Freezing one spin at a time: a lower bound for the dication of tetravinylethylene in the Hubbard model

The neutral parent is C₁₀H₁₂, with the SMILES C=CC(C=C)=C(C=C)C=C. Its 10 carbons, numbered in that order, have one π orbital each, and the nine bonds are 1–2–3–4–5, 6–7–8, 9–10, 3–6 and 6–9. The Hamiltonian is H = −t Σ hᵢⱼ + U Σ nᵢ↑nᵢ↓, where hᵢⱼ = Σσ (c†ᵢσ cⱼσ + h.c.) hops along a bond. Here t = 1 and U = 2, so energies are in units of t.

We bound E₀, the lowest energy of this finite lattice model with eight π electrons, from below using only 10×10 matrices.

Bounds are rounded outwards (lower ones down, upper ones up), unless marked “about”. Gaps and percentages come from the printed numbers.

The Hückel levels are ±2.170, ±1.481, ±1 (twice) and ±0.311, so eight free electrons close a shell below a gap of 0.689. Minimizing the one-body part and the interaction separately gives about −11.30. From above, the best determinant found, which breaks spin symmetry with |n↑ − n↓| up to 0.17, gives −8.046 and a Lanczos vector of spin 0 over 44,100 determinants gives E₀ ≤ −8.713, a correlation energy of 0.667.

Every multiplet has a state with four electrons of each spin. Write H = H↑ + H↓, where H↑ has the up spins' one-body terms and half of the interaction. The down electrons don't move in H↑ (a Falicov–Kimball model), so its minimum is found by freezing them on four atoms, raising those by 1, and filling the lowest four levels. H↓ has the same minimum. There are 210 patterns, in 42 symmetry classes, and all were bounded in interval arithmetic in <0.01 s. These are the lowest eight and the highest two. A bond is cut if just one of its ends holds a frozen electron.

frozen on | equivalent patterns | bonds cut | moving electrons there | energy ≥
{1, 5, 8, 10} | 1 | 4 | 0.71 | −4.6538
{1, 5, 6, 8} | 4 | 6 | 0.78 | −4.6107
{1, 3, 5, 8} | 4 | 6 | 0.80 | −4.5945
{1, 3, 6, 8} | 4 | 6 | 0.85 | −4.5594
{1, 5, 8, 9} | 4 | 5 | 0.81 | −4.5290
{1, 3, 5, 6} | 2 | 6 | 0.88 | −4.5271
{1, 5, 7, 8} | 4 | 3 | 0.77 | −4.5211
{1, 4, 6, 8} | 8 | 7 | 0.88 | −4.4855
{2, 3, 4, 7} | 4 | 5 | 1.20 | −4.1443
{2, 4, 7, 9} | 1 | 8 | 1.20 | −4.0969

With {1, 5, 8, 10} frozen, the filled levels are −2.115, −1.303 and −0.618 (twice), and the next is 0.254. Before rounding, the filled levels add up to the table's first energy, so E₀ ≥ 2×(−4.6538) = −9.3076. That closes 77% of the distance from −11.30 to the upper bound and leaves 89% of the correlation energy.

Nothing yet makes the frozen and the moving electrons share one density, as the two spins do at Sᶻ = 0 in any multiplet. Adding Σ wᵢ(nᵢ↑ − nᵢ↓) to H↑ and subtracting it from H↓ leaves H unchanged, and keeps the halves mirror images. A moving electron now pays wᵢ and a frozen one −wᵢ. The table gives mean densities per spin and atom for the pattern above, each rounded on its own, and tuned values of w, with w₁ = 0.

equivalent atoms | frozen | moving | trial state | w
1, 5, 8, 10 | 1 | 0.18 | 0.38 | 0
2, 4, 7, 9 | 0 | 0.61 | 0.44 | 0.09
3, 6 | 0 | 0.42 | 0.37 | 0.04

lowest patterns now | bonds cut | filled levels' sum ≥ | Σw over the pattern | energy ≥
{1, 2, 4, 6} | 6 | −4.1984 | 0.22 | −4.4184
{1, 3, 6, 8} | 6 | −4.3338 | 0.08 | −4.4138
{1, 2, 4, 8} | 4 | −4.2320 | 0.18 | −4.4120
{1, 5, 6, 8} | 6 | −4.3720 | 0.04 | −4.4120
{1, 4, 6, 8} | 7 | −4.2805 | 0.13 | −4.4105
{1, 2, 6, 8} | 5 | −4.2785 | 0.13 | −4.4085

So E₀ ≥ 2×(−4.4184) = −8.8368, and the gap shrinks by 79%, to 19% of the correlation energy. For other U and electron numbers N the same steps give:

U | N | a lowest pattern at w = 0 | bonds cut | E₀ ≥ | with tuned w | E₀ ≤ (determinant)
−4 | 8 | {2, 4, 7, 9} | 8 | −21.818 | −21.429 | −19.905
0.5 | 8 | {1, 5, 8, 10} | 4 | −10.682 | −10.552 | −10.482
4 | 8 | {1, 5, 8, 10} | 4 | −8.258 | −7.611 | −5.765
8 | 8 | {1, 5, 8, 10} | 4 | −7.324 | −6.579 | −4.121
16 | 8 | {1, 5, 8, 10} | 4 | −6.710 | −6.122 | −3.702
2 | 6 | {1, 2, 5} | 2 | −8.783 | −8.420 | −7.760
2 | 10 | {1, 3, 5, 7, 9} | 9 | −8.231 | −8.231 | −7.039